Ground-state bootstrap of a chain of double wells

On the whole of ℝ³, with ħ = 1, H = 0.5p_x² + 0.5p_y² + p_z² + V and
  V = −0.5(x² + y² + z²) + 0.1(x⁴ + y⁴ + z⁴) + 0.5(x²y² + y²z²).
Bound the ground energy E₀ on both sides.

Bounds, including derived ones, are rounded outwards (lower ones down, upper ones up). Widths and growth factors come from the printed numbers, and keep two significant digits.

Expanded, V = 0.1x⁴ + 0.5x²y² + 0.1y⁴ + 0.5y²z² + 0.1z⁴ − 0.5x² − 0.5y² − 0.5z². The ground state is invariant under z → −z, y → −y and x → −x. The partial derivatives of V are
  V_x = 0.4x³ + xy² − x
  V_y = x²y + 0.4y³ + yz² − y
  V_z = y²z + 0.4z³ − z
Stationarity, ⟨[H, O]⟩ = 0, gives
  O = xp_x: ⟨p_x²⟩ = 0.4⟨x⁴⟩ + ⟨x²y²⟩ − ⟨x²⟩
  O = yp_y: ⟨p_y²⟩ = ⟨x²y²⟩ + 0.4⟨y⁴⟩ + ⟨y²z²⟩ − ⟨y²⟩
  O = zp_z: ⟨p_z²⟩ = 0.5⟨y²z²⟩ + 0.2⟨z⁴⟩ − 0.5⟨z²⟩
So E₀ = ⟨ε⟩, with ε = 0.3x⁴ + 1.5x²y² + 0.3y⁴ + 1.5y²z² + 0.3z⁴ − x² − y² − z².

Every state has ⟨O†O⟩ ≥ 0, and the ground state also has ⟨O†[H, O]⟩ ≥ 0, as O cannot lower its energy. For O = ∂_x + W, with a polynomial W, these are ⟨P⟩ ≥ 0 and ⟨N⟩ ≥ 0, where
  P = xV_x + W² − W_x, N = ½V_xx − 2WV_x + 0.5W_x² + 0.5W_y² + W_z², and likewise in the other variables, with their own ⟨p²⟩ from above as the first term of P.

From below:
  O = ∂_x + 0.2x: P₁ = 0.4x⁴ + x²y² − 0.96x² − 0.2
  O = ∂_y + 0.7y: P₂ = x²y² + 0.4y⁴ + y²z² − 0.51y² − 0.7
  O = ∂_z + 0.2z: P₃ = 0.5y²z² + 0.2z⁴ − 0.46z² − 0.2
  ε − 0.5P₁ − 0.5P₂ − P₃ = 0.1x⁴ + 0.5x²y² + 0.1y⁴ + 0.5y²z² + 0.1z⁴ − 0.52x² − 0.745y² − 0.54z² + 0.65
This equals −0.8 + 0.36x²y² + 0.36y²z² + vᵀGv, where the positive pivots of G's Gaussian elimination show that it is a sum of squares:
  v = (z², y², x², 1), G = [0.1, 0.07, 0, −0.27; 0.07, 0.1, 0.07, −0.3725; 0, 0.07, 0.1, −0.26; −0.27, −0.3725, −0.26, 1.45], pivots ≈ 0.10, 0.051, 0.0039, 0.044
Hence E₀ ≥ −0.8.

From above:
  O = ∂_x + 1.6x: N₄ = −1.28x⁴ − 3.2x²y² + 3.8x² + 0.5y² + 0.78
  O = ∂_y + 1.8y: N₅ = −3.6x²y² − 1.44y⁴ − 3.6y²z² + 0.5x² + 4.2y² + 0.5z² + 1.12
  O = ∂_z + 1.1z: N₆ = −2.2y²z² − 0.88z⁴ + 0.5y² + 2.8z² + 0.71
  −ε − 0.24N₄ − 0.24N₅ − 0.35N₆ = 0.0072x⁴ + 0.132x²y² + 0.0456y⁴ + 0.134y²z² + 0.008z⁴ − 0.032x² − 0.303y² − 0.1z² − 0.7045
This equals −1.23 + 0.122x²y² + 0.104y²z² + vᵀGv:
  v = (z², y², x², 1), G = [0.008, 0.015, 0, −0.05; 0.015, 0.0456, 0.005, −0.1515; 0, 0.005, 0.0072, −0.016; −0.05, −0.1515, −0.016, 0.5255], pivots ≈ 0.0080, 0.017, 0.0058, 0.022
Hence E₀ ≤ 1.23.

Give weight 1 to x, y and z and weight 2 to each momentum. Both conditions, for all O up to a total weight, and stationarity, for products of two such O, form a semidefinite program in the moments. Its least and greatest ⟨H⟩ bound E₀, and its duals are checked exactly. The width between the bounds is relative to the zero-point energy, E₀ − min V ≈ 1.66.

constraints | free moments | lower | upper | width | seconds
⟨V⟩ with position moments only | 9 | −1.2501 | none | — | 0.03
weight 2, without ⟨O†[H, O]⟩ ≥ 0 | 9 | −0.75 | none | — | 0.04
weight 2 (13 operators) | 9 | −0.75 | 1.19 | 1.2 | 0.06
weight 3 (32 operators) | 22 | 0.383 | 0.69 | 0.18 | 0.1
weight 4 (71 operators) | 43 | 0.41053 | 0.434 | 0.014 | 0.5
weight 5 (140 operators) | 81 | 0.411257 | 0.41155 | 1.8×10⁻⁴ | 2
weight 6 (259 operators) | 137 | 0.41127219 | 0.4112749 | 1.6×10⁻⁶ | 18

Trial states give E₀ ≤ 0.461 (Hartree product) and E₀ ≤ 0.41127257 (24 oscillator states a variable). The bootstrap's upper bound passes the first at weight 4.

With constraints left out at weight 5, each bound's distance from the opposite end of the best interval, [0.41127219, 0.41127257], grows by the factor in brackets:

restriction | lower | upper
momenta appear in no product | 0.375 (×2300) | 0.88 (×1700)
no O above weight 2 mixes variables | 0.341 (×4500) | 0.76 (×1300)
no O above weight 2 mixes three variables | 0.411235 (×2.4) | 0.41216 (×3.2)
⟨O†O⟩ only to weight 4 | 0.411175 (×6.3) | 0.4168 (×20)
no O of weight 5 acts on z | 0.41098 (×19) | 0.4207 (×34)

The same constraints bound other means. The further columns are uncertified.

mean of | certified at weight 5 | a loose optimum at weight 2, without ⟨O†[H, O]⟩ ≥ 0 | Hartree product state
x² | [0.96685, 0.96775] | 2.156 | 0.94
y² | [0.47921, 0.47963] | 0.69 | 0.41
z² | [1.09073, 1.09121] | 2.25 | 1.07
x²y² | [0.35946, 0.35988] | 0 within 10⁻⁴ | 0.39
y²z² | [0.41126, 0.41160] | 0 within 10⁻⁴ | 0.44
x²z² | [1.0966, 1.0988] | 5.92 | 1.01
x⁴ | [2.2825, 2.2848] | 5.679 | 2.14
p_x² | [0.30568, 0.30605] | 0.12 | 0.30

The loose optimum has ⟨x⁴⟩/⟨x²⟩² = 1.22, while the true ratio is in [2.437, 2.445]. The covariance of x² and y² is in [−0.1048, −0.1034], so they are anticorrelated. The variance of z is at least 1.09, so the dipole sum rule makes its polarizability at least 2 × 1.09² ≥ 2.376.